Bottom of the lowest band, from local energies, in a body-centred orthorhombic lattice with space group I222

A particle in the infinite continuum has H = −∇² + V, where

V = 4 C₁ + 8 C₂ − 6 C₃
C₁ = cos x cos y
C₂ = cos x cos z
C₃ = sin 2x sin y sin z

The coordinates are the phases bᵢ·r of the conventional cell's reciprocal basis, so ∇² = ∂x² + 1.5∂y² + 2∂z², with energies in units of ħ²b₁²/2m. Reciprocal vectors G = (h, j, l) have integer entries with h + j + l even, and |G|² = h² + 1.5j² + 2l². Bound the least energy E₀, which is measured from V's mean.

Bounds and percentage ranges are rounded outwards (lower limits down, upper ones up). Percentages come from the printed numbers.

Term by term V ≥ −(4×1 + 8×1 + 6×1) = −18, and subdividing the cell proves V ≥ v = −12.1. To improve on E₀ ≥ −12.1, write H = (∇ + ∇S)†·(∇ + ∇S) + ε, with S real and periodic. Here ε = V + ∇²S − |∇S|² is the local energy of exp(−S). The first term is nonnegative and annihilates exp(−S), so min ε ≤ E₀ ≤ max ε (Barta).

Build S from C₁, C₂ and C₃. Each symmetrized wave C below has −∇²C = tC, so its coefficient in ∇Cᵢ·∇Cⱼ is that in CᵢCⱼ times (tᵢ + tⱼ − t)/2.

wave | t | size at most
C₁ | 2.5 | 1
C₂ | 3 | 1
C₃ | 7.5 | 1
C₄ = cos y cos z | 3.5 | 1
C₅ = cos 2x | 4 | 1
C₆ = cos 2y | 6 | 1
C₇ = cos 2x cos y cos z | 7.5 | 1
C₈ = cos 2z | 8 | 1
C₉ = sin x sin 2y sin z | 9 | 1
C₁₀ = cos 2x cos 2y | 10 | 1
C₁₁ = sin x sin y sin 2z | 10.5 | 1
C₁₂ = cos 2x cos 2z | 12 | 1
C₁₃ = cos 2y cos 2z | 14 | 1
C₁₄ = cos 4x | 16 | 1
C₁₅ = sin 3x sin 2y sin z | 17 | 1
C₁₆ = sin 3x sin y sin 2z | 18.5 | 1
C₁₇ = cos 4x cos 2y | 22 | 1
C₁₈ = cos 4x cos 2z | 24 | 1
C₁₉ = cos 4x cos 2y cos 2z | 30 | 1

C₁² = 1/4 + (1/4) C₅ + (1/4) C₆ + (1/4) C₁₀, so |∇C₁|² = 5/8 + (1/8) C₅ − (1/8) C₆ − (5/8) C₁₀
C₁C₂ = (1/2) C₄ + (1/2) C₇, so ∇C₁·∇C₂ = (1/2) C₄ − (1/2) C₇
C₁C₃ = (1/4) C₉ + (1/4) C₁₅, so ∇C₁·∇C₃ = (1/8) C₉ − (7/8) C₁₅
C₂² = 1/4 + (1/4) C₅ + (1/4) C₈ + (1/4) C₁₂, so |∇C₂|² = 3/4 + (1/4) C₅ − (1/4) C₈ − (3/4) C₁₂
C₂C₃ = (1/4) C₁₁ + (1/4) C₁₆, so ∇C₂·∇C₃ = −C₁₆
C₃² = 1/8 − (1/8) C₆ − (1/8) C₈ + (1/8) C₁₃ − (1/8) C₁₄ + (1/8) C₁₇ + (1/8) C₁₈ − (1/8) C₁₉, so |∇C₃|² = 15/16 − (9/16) C₆ − (7/16) C₈ + (1/16) C₁₃ + (1/16) C₁₄ − (7/16) C₁₇ − (9/16) C₁₈ + (15/16) C₁₉

For S = s₁C₁ + s₂C₂ + s₃C₃, ε has mean −0.625 s₁² − 0.75 s₂² − 0.9375 s₃², and its terms include C₁ times 4 − 2.5 s₁, C₂ times 8 − 3 s₂ and C₃ times −6 − 7.5 s₃.

The coefficients 1.6, 8/3 and −0.8 would make ∇²S cancel V. Tuned for a term-by-term estimate, S = 0.1 C₁ + 0.3 C₂ − 0.8 C₃ gives
ε = −0.67375 + 3.75 C₁ + 7.1 C₂ − 0.03 C₄ − 0.02375 C₅ + 0.36125 C₆ + 0.03 C₇ + 0.3025 C₈ + 0.02 C₉ + 0.00625 C₁₀ + 0.0675 C₁₂ − 0.04 C₁₃ − 0.04 C₁₄ − 0.14 C₁₅ − 0.48 C₁₆ + 0.28 C₁₇ + 0.36 C₁₈ − 0.6 C₁₉.
The waves add up to at most 13.632 in size, so E₀ ≥ −14.31, which is no better than v.

Tuned for the true minimum, S = 0.87 C₁ + 1.2 C₂ − 0.39 C₃ gives
ε = −1.69565625 + 1.825 C₁ + 4.4 C₂ − 3.075 C₃ − 1.044 C₄ − 0.4546125 C₅ + 0.18016875 C₆ + 1.044 C₇ + 0.42654375 C₈ + 0.084825 C₉ + 0.4730625 C₁₀ + 1.08 C₁₂ − 0.00950625 C₁₃ − 0.00950625 C₁₄ − 0.593775 C₁₅ − 0.936 C₁₆ + 0.06654375 C₁₇ + 0.08555625 C₁₈ − 0.14259375 C₁₉.
Subdivision proves −6.58 ≤ ε ≤ 6.3 everywhere.

Since min ε is concave in S, it can be maximized numerically, and then proved by subdivision. The listed waves join S in order of their terms' sizes in the last ε above. The shortfall is measured from the upper end of −5.686 ≤ E₀ ≤ −5.685, which Ritz's method and a Schur complement give in 489 fully symmetric functions (the ground state is positive, so it has that symmetry).

waves in S | rounded coefficients of C₁, C₂, C₃ | E₀ ≥ | relative shortfall | time
C₁, C₂ and C₃ | 0.87, 1.2, −0.39 | −6.562 | 15% | 0.2 s
+ C₄, C₁₂ | 0.86, 1.4, −0.40 | −6.355 | 12% | 0.6 s
+ C₇, C₁₅, C₁₆ | 0.85, 1.5, −0.45 | −6.239 | 9.7% | 3.0 s
+ C₅, C₆, C₈, C₁₀, C₁₉ | 1.2, 1.5, −0.52 | −5.915 | 4.0% | 0.6 s
+ C₉, C₁₁, C₁₃, C₁₄, C₁₇, C₁₈ | 1.2, 1.5, −0.51 | −5.891 | 3.6% | 0.7 s
+ 19 more from the previous row's ε | 1.2, 1.6, −0.52 | −5.805 | 2.1% | 1.4 s

Add one wave to C₁, C₂ and C₃ and optimize again, for six of the 16 others. C₁₀ with a rounded coefficient of 0.042 gives E₀ ≥ −6.395 (removing 19% of the shortfall) and C₁₂ with 0.061 gives −6.361 (23%). C₄, C₇, C₁₅ and C₁₆ each remove little or nothing.

Second-order perturbation theory gives −4²×(1/4)/2.5 − 8²×(1/4)/3 − 6²×(1/8)/7.5 ≈ −7.533, which is provably too low, by 32% to 33% of |E₀|.